Density-matrix bounds for the isocyanomethyl cation (H₂CNC⁺) as the orbital space grows

The model geometry is planar C2v, with these bond lengths in Å: C1–N 1.28; C2–N 1.22; C1–H1, C1–H2 1.10. Angles: C1–N–C2 180°, H1–C1–N 119°. H(M) is the Coulomb Hamiltonian of 10 electrons in the 5 highest filled orbitals of restricted Hartree–Fock/cc-pVDZ and the first M − 5 of their MP2 natural virtual orbitals, with 5 inner orbitals (5 a₁) kept full. This finite model is defined by its integrals in double precision, and its lower bounds say nothing about the continuum.

Orbitals (C2v labels; main atomic weights):
1 (a₁): σ(C–N, C–H); C1 2p 38%, H 1s 27%, C1 2s 15%
2 (b₂): σ(C–H); C1 2p 53%, H 1s 24%
3 (b₁): π(C–N); N 2p 68%, C1 2p 19%
4 (a₁): on C2; C2 2s 51%, C2 2p 43%
5 (b₂): in-plane π(C2–N); N 2p 52%, C2 2p 26%
6 (b₂): in-plane π*(C2–N); C2 2p 68%, N 2p 27%
7 (b₁): π*(C2–N); C2 2p 83%, N 2p 11%
8 (b₁): π*(C1–N); C1 2p 74%, N 2p 19%
9 (a₁): σ*(C–N); C1 2p 31%, N 2s 26%, H 1s 16%, non-valence 15%
10 (b₂): σ*(C–H); H 1s 54%, C1 2p 35%, non-valence 10%
11 (a₁): σ*(C–N); H 1s 17%, C2 2p 16%, N 2p 10%, non-valence 34%

E(M) is its lowest singlet eigenvalue, in millihartree (mEh) from the Hartree–Fock determinant Φ, at −130.9628 hartree. How tight are the lower bounds at M = 6, 7, 8, 9, 10 and 11, and does a bound for one space hold in the next?

Energy bounds are rounded outwards (lower ones down, upper ones up), and the tabulated MP2, CCSD and CCSD(T) energies towards E. The gaps and percentages that follow come from the printed numbers, and are rounded up where marked ≤.

⟨H⟩ is linear in the one- and two-electron density matrices (the moments), so its minimum under conditions that every state obeys is a lower bound, here certified in interval arithmetic. The minimizing moments are called the optimum. With annihilators a, occupations n = a†a and their total N, ⟨B†B⟩ ≥ 0 for any linear combination B of monomials aa (D), a†a† (Q) or a†a (G). For aaa (T1) or a†aa (T2), the three-electron terms cancel in ⟨B†B + BB†⟩ ≥ 0. The moments are spin-invariant, and obey the sum rules ⟨X(N − 10)⟩ = ⟨XS_z⟩ = 0 for X = 1 or a†a.

The MP2 occupations of orbitals 6 to 11 are 0.040, 0.028, 0.023, 0.013, 0.012, 0.0094. Full CI gives the trial states Ψ, which are numerically exact.
M | determinants | totally symmetric singlet functions | distinct moments | E ≤
6 | C(6,5)² = 36 | 10 | 135 | −25.0350
7 | C(7,5)² = 441 | 60 | 209 | −55.0330
8 | C(8,5)² = 3,136 | 326 | 337 | −71.696
9 | C(9,5)² = 15,876 | 1,386 | 504 | −85.660
10 | C(10,5)² = 63,504 | 4,984 | 755 | −100.217
11 | C(11,5)² = 213,444 | 15,512 | 1,081 | −117.96

Lower bounds, each with its gap over the correlation energy −E(M) and its seconds (– was not run):
M | DQ | DQG | DQG+T1 | DQG+T1+T2
6 | −25.0351 (≤ 0.00040%, 0.04) | −25.0351 (≤ 0.00040%, 0.09) | −25.0351 (≤ 0.00040%, 0.1) | −25.0351 (≤ 0.00040%, 0.4)
7 | −154.5 (181%, 0.08) | −57.21 (4.0%, 0.2) | −56.101 (1.9%, 0.3) | −55.0924 (0.11%, 1.4)
8 | −596 (731%, 0.1) | −88.53 (23%, 0.2) | −76.49 (6.7%, 0.5) | −72.121 (0.59%, 2.7)
9 | −814 (850%, 0.2) | −108.6 (27%, 0.5) | −94.44 (10%, 0.9) | −86.433 (0.90%, 6.6)
10 | −1703 (1599%, 0.5) | −132.9 (33%, 0.7) | −113.24 (13%, 1.6) | −101.257 (1.0%, 15)
11 | −2169 (1739%, 1) | −152.6 (29%, 1.4) | −134.68 (14%, 3.5) | –
At M = 6 there are only two holes, for which Q is exact.

At M = 7 (moments are uncertified), the DQG optimum violates T1, for example on orbitals 2 [σ(C–H)], 4 [on C2], 5 [in-plane π(C2–N)] and 6 [in-plane π*(C2–N)]. Take B₁ = a₆↑a₄↓a₄↑, B₂ = a₆↑a₅↓a₂↑ and B₃ = a₆↑a₅↓a₅↑ (braces are anticommutators).
rounded mean of | Ψ | DQG
{B₁†, B₁} = n₄↑n₄↓n₆↑ + (1−n₄↑)(1−n₄↓)(1−n₆↑) = 1 − n₄↑ − n₄↓ − n₆↑ + n₄↑n₄↓ + n₄↑n₆↑ + n₄↓n₆↑ | 0.0303 | 0.0290
{B₂†, B₂} = n₂↑n₅↓n₆↑ + (1−n₂↑)(1−n₅↓)(1−n₆↑) | 0.0126 | 0.0102
{B₃†, B₃} = n₅↑n₅↓n₆↑ + (1−n₅↑)(1−n₅↓)(1−n₆↑) | 0.0057 | 0.0030
{B₁†, B₂} = [n₆↑ + (1−n₆↑)]a†₄↑a†₄↓a₅↓a₂↑ = a†₄↑a†₄↓a₅↓a₂↑ | −0.0027 | −0.0037
{B₁†, B₃} = [n₆↑ + (1−n₆↑)]a†₄↑a†₄↓a₅↓a₅↑ = a†₄↑a†₄↓a₅↓a₅↑ | 0.0069 | 0.0094
{B₂†, B₃} = [n₅↓n₆↑ − (1−n₅↓)(1−n₆↑)]a†₂↑a₅↑ = −(1 − n₅↓ − n₆↑)a†₂↑a₅↑ | 0.0034 | 0.0036
For B = B₁ + B₂ − 2B₃, the last column gives ⟨B†B + BB†⟩ = 0.0290 + 0.0102 + 4×0.0030 − 2×0.0037 − 4×0.0094 − 4×0.0036 = −0.0082, against 0.0191 in Ψ. Alone, this 3×3 block gives E ≥ −57.17, closing 1.8% of the gap.

At M = 7, the DQG optimum violates T2, for example on orbitals 4 [on C2], 5 [in-plane π(C2–N)] and 6 [in-plane π*(C2–N)]. Take B₁ = a†₆↓a₅↑a₄↑ and B₂ = a†₄↓a₆↑a₅↑.
rounded mean of | Ψ | DQG
{B₁†, B₁} = n₄↑n₅↑(1−n₆↓) + (1−n₄↑)(1−n₅↑)n₆↓ = n₆↓ + n₄↑n₅↑ − n₄↑n₆↓ − n₅↑n₆↓ | 0.9588 | 0.9620
{B₂†, B₂} = (1−n₄↓)n₅↑n₆↑ + n₄↓(1−n₅↑)(1−n₆↑) | 0.0042 | 0.0031
{B₁†, B₂} = [n₅↑ + (1−n₅↑)]a†₄↑a†₄↓a₆↓a₆↑ = a†₄↑a†₄↓a₆↓a₆↑ | −0.0601 | −0.0689
In the last column the cross term's size exceeds the Cauchy–Schwarz limit √(0.9620×0.0031) = 0.0546. For B = B₁ + 11B₂, ⟨B†B + BB†⟩ = 0.9620 + 121×0.0031 − 22×0.0689 = −0.1787, against 0.1448 in Ψ. Alone, this 2×2 block gives E ≥ −57.13, closing 3.7% of the gap.

At M = 8, the DQG optimum violates T1, for example on orbitals 3 [π(C–N)], 4 [on C2] and 7 [π*(C2–N)]. Take B₁ = a₄↓a₄↑a₃↑ and B₂ = a₇↓a₇↑a₃↑.
rounded mean of | Ψ | DQG
{B₁†, B₁} = n₃↑n₄↑n₄↓ + (1−n₃↑)(1−n₄↑)(1−n₄↓) = 1 − n₃↑ − n₄↑ − n₄↓ + n₃↑n₄↑ + n₃↑n₄↓ + n₄↑n₄↓ | 0.962 | 0.977
{B₂†, B₂} = n₃↑n₇↑n₇↓ + (1−n₃↑)(1−n₇↑)(1−n₇↓) | 0.023 | 0.009
{B₁†, B₂} = [n₃↑ + (1−n₃↑)]a†₄↑a†₄↓a₇↓a₇↑ = a†₄↑a†₄↓a₇↓a₇↑ | −0.092 | −0.134
In the last column the cross term's size exceeds the Cauchy–Schwarz limit √(0.977×0.009) = 0.094. For B = B₁ + 6B₂, ⟨B†B + BB†⟩ = 0.977 + 36×0.009 − 12×0.134 = −0.307, against 0.686 in Ψ. Alone, this 2×2 block gives E ≥ −88.00, closing 3.1% of the gap.

At M = 8, the DQG optimum violates T2, for example on orbitals 3 [π(C–N)], 4 [on C2] and 7 [π*(C2–N)]. Take B₁ = a†₇↓a₄↓a₃↑ and B₂ = a†₄↑a₇↑a₃↑.
rounded mean of | Ψ | DQG
{B₁†, B₁} = n₃↑n₄↓(1−n₇↓) + (1−n₃↑)(1−n₄↓)n₇↓ = n₇↓ + n₃↑n₄↓ − n₃↑n₇↓ − n₄↓n₇↓ | 0.955 | 0.976
{B₂†, B₂} = n₃↑(1−n₄↑)n₇↑ + (1−n₃↑)n₄↑(1−n₇↑) | 0.023 | 0.010
{B₁†, B₂} = [n₃↑ + (1−n₃↑)]a†₄↑a†₄↓a₇↓a₇↑ = a†₄↑a†₄↓a₇↓a₇↑ | −0.092 | −0.134
In the last column the cross term's size exceeds the Cauchy–Schwarz limit √(0.976×0.010) = 0.099. For B = B₁ + 6B₂, ⟨B†B + BB†⟩ = 0.976 + 36×0.010 − 12×0.134 = −0.272, against 0.679 in Ψ. Alone, this 2×2 block gives E ≥ −88.09, closing 2.6% of the gap.

The best bounds enclose the fall in E at each step. The last two columns name the first trial state that lies below the smaller space's lower bound.
step | at least | at most | undercuts DQG | undercuts DQ
6 → 7 | −25.0351 − (−55.0330) = 29.9979 | −25.0350 − (−55.0924) = 30.0574 | M = 7 | M = 7
7 → 8 | −55.0924 − (−71.696) = 16.6036 | −55.0330 − (−72.121) = 17.088 | M = 8 | none here
8 → 9 | −72.121 − (−85.660) = 13.539 | −71.696 − (−86.433) = 14.737 | M = 10 | none here
9 → 10 | −86.433 − (−100.217) = 13.784 | −85.660 − (−101.257) = 15.597 | M = 11 | none here
10 → 11 | −101.257 − (−117.96) = 16.703 | −100.217 − (−134.68) = 34.463 | none here | none here
So a bound does not carry over: the best one for M = 6, 7, 8, 9 or 10 is provably false in the next space.

Floating-point approximations, and the side of E(M) on which the bounds put them:
M | MP2 | CCSD | CCSD(T)
6 | −15.4 above | −25.0350 undecided | −25.0350 undecided
7 | −41.1 above | −52.7 above | −54.51 above
8 | −53.2 above | −69.0 above | −70.99 above
9 | −66.0 above | −82.5 above | −84.90 above
10 | −79.2 above | −96.5 above | −99.41 above
11 | −95.5 above | −113.7 above | −117.16 above
With all 42 virtual orbitals, MP2 gives −226.2.